A moment bootstrap for the t–J model on the square-octagon lattice at n = 3/8

Spin-½ electrons move on an infinite two-dimensional lattice with sites A, B, C and D in each cell, and the operators c are projected so that no site is doubly occupied. Each cell's bonds, with the far end's cell offset in brackets, are of two types:
  α (in squares): A–B, A–D, B–C, C–D, with t = 1, J = 2
  β (between squares): A–C(1,0), B–D(0,1), with t = 0.5, J = 0.5
Each site has three bonds.

  H = Σ_bonds [−t T_ij + J(S_i·S_j − (1/4) n_i n_j)],

with T_ij = Σ_σ (c†_iσ c_jσ + h.c.), n_i = n_i↑ + n_i↓ and S_i the spin at i. There are n = 3/8 electrons per site, or 3/2 per cell, and e is the ground-state energy per site. Which families of operators raise the lower bound on e most?

Bounds on e are rounded outwards (lower ones down, upper ones up), and a tiny safety margin can shift even round values. Gaps and percentages come from the rounded bounds.

For any operators O_a, the matrix ⟨O_a† O_b⟩ is positive semidefinite. The expectation values (moments) of a ground state averaged over the symmetries of H obey this. So the least energy of all symmetric moments that do, and that have the given density, is a lower bound, which a sum of squares certifies. Sites are named by position, so B10 is site B of cell (1,0). The equation of motion
  [c↑(A00), H] = −[c↑(B00) + c↑(D00)] − 0.5 c↑(C10) − 0.5 [n(B00) + n(D00)] c↑(A00) + ([S(B00) + S(D00)]·σ c(A00))↑ + 0.5 n(A00) [c↑(B00) + c↑(D00)] − (S(A00)·σ [c(B00) + c(D00)])↑ − 0.125 n(C10) c↑(A00) + 0.25(S(C10)·σ c(A00))↑ + 0.25 n(A00) c↑(C10) − 0.5(S(A00)·σ c(C10))↑
suggests which O to try, with σ the Pauli matrices.

Positive density matrices on single bonds, kept throughout, give e ≥ −0.9376. At that optimum the amplitudes g = ⟨c†_i↑ c_j↑⟩ around a site have Σg² = 2 × 0.045² + 0.188² ≈ 0.039, within Pauli's limit ⟨n↑⟩(1 − ⟨n↑⟩) = 0.1875 × 0.8125 ≈ 0.152. Operators are taken from windows: those of radius 0 to 5, counted in bonds, around the site A00 hold 1, 4, 9, 17, 28 and 41 sites. Taking as O every c_i and c†_i in the largest window gains nothing at this precision. That optimum has Σg² = 2 × 0.014² + 0.188² ≈ 0.036. The site is empty, spin up or spin down with probabilities 0.625, 0.1875 and 0.1875, and Cauchy–Schwarz limits Σg² to 0.625 × 0.1875 ≈ 0.117.

Upper bounds come from trial states. Uncorrelated sites, filled at random, have energy −81/1024. A Fermi sea with one fixed spin direction on each site in a doubled cell (a net spin of 0.06 per site, densities that differ by up to 0.26 on equivalent sites) gives e ≤ −0.5869. Separate strips holding 11/12 of the bonds, in matrix-product states of bond dimension 120, give e ≤ −0.8032. A gap is the distance from a lower bound to −0.8032, relative to the energy −81/1024 + 0.8032 ≈ 0.7241 gained over the uncorrelated sites.

Each round now tries every remaining family and keeps the best. One-site operators fill the window of radius 3, and the others that of radius 2, which has 9 bonds. Here a pair i, j is a bond; a triple i, j, k is any three connected sites; l is two bonds from i; ñ_i = n_i − 2/3. Adjoints and all spin components are included. The 5-site ρ is the density matrix of the sites A00 B00 C00 D00 D01. A ground state also has ⟨[H, O]⟩ = 0, which is tried for number-conserving O of low degree whose equation needs no new moments. Each entry is the rise of the rounded lower bound, in percent of the distance 0.1344 from −0.9376 to the upper bound, and 0 stands for anything under 0.05.
family | new moments at first | round 1 | round 2
{n_i, S_i, c†_i c_j} | 135 | 26.8 | 1.9
c_i c_j | 24 | 0 | 0
ñ_i c_j | 137 | 1.9 | 5.6
S_i c_j | 172 | 62.4 | 14.8
S_i S_j | 33 | 0 | 0
c†_i c_j c_k | 1070 | 5.7 | 15.0
c_i c_j c_k | 170 | 0 | 0
c†_i c_l | 69 | 0 | 0
S_i c_l | 255 | 0 | 11.5
5-site ρ | 294 | 62.9 | kept
⟨[H, O]⟩ = 0 | 0 | no equations | 0.1
Once 5-site ρ is in, the gain from S_i c_l grows from 0% to 11.5%. Once 5-site ρ is in, the gain from c†_i c_j c_k grows from 5.7% to 15.0%. Most of what S_i c_j offered in round 1 is also supplied by 5-site ρ. Most of what {n_i, S_i, c†_i c_j} offered in round 1 is also supplied by 5-site ρ.

In the ladder each row adds to those above it. The last columns are some uncertified means at one optimum. Sums and limits use their unrounded values.
added | moments | largest matrix | seconds for this solve alone | lower bound | gap | T_ij on α | S_i·S_j on α | n_i n_j on α | T_ij on β | S_i·S_j on β | Σg² | its Cauchy–Schwarz limit
bonds only | 7 | 2 | <0.1 | −0.9376 | 19% | 0.179 | −0.214 | 0.285 | 0.750 | 0.000 | 0.039 | 0.117
c_i | 60 | 41 | <0.1 | −0.9376 | 19% | 0.056 | −0.260 | 0.347 | 0.750 | 0.000 | 0.036 | 0.117
5-site ρ | 354 | 41 | 0.2 | −0.8531 | 6.9% | 0.543 | −0.072 | 0.096 | 0.383 | −0.068 | 0.046 | 0.117
c†_i c_j c_k | 1337 | 119 | 3 | −0.8330 | 4.1% | 0.522 | −0.074 | 0.109 | 0.381 | −0.022 | 0.043 | 0.117
A spin with three neighbours has Σ_j S_i·S_j ≥ −1.25. In the row 'c_i', a site holds a spin with probability 0.375, which allows −0.469, yet the sum is −0.521. The later rows respect this to 0.01.

From the bound −0.8330 after round 2, leaving out 5-site ρ costs 0.0969; c_i costs 0.0480; c†_i c_j c_k costs 0.0201.

The gap 0.0298 of the best bound splits among the terms of H by the difference of their uncertified means:
term | coefficient per site | mean in the bound | in the best trial state | part of the gap
T_ij on α bonds | −1 | 0.5218 | 0.5511 | −0.029
S_i·S_j on α bonds | 2 | −0.0742 | −0.0682 | 0.012
n_i n_j on α bonds | −0.5 | 0.1094 | 0.0959 | 0.007
T_ij on β bonds | −0.25 | 0.3813 | 0.2285 | 0.038
S_i·S_j on β bonds | 0.25 | −0.0216 | −0.0104 | 0.003
n_i n_j on β bonds | −0.0625 | 0.1192 | 0.1279 | −0.001

Result: −0.8330 ≤ e ≤ −0.8032, a gap of 4.1%. The best mean-field energy found, −0.5869, is too high by 0.2163 to 0.2461.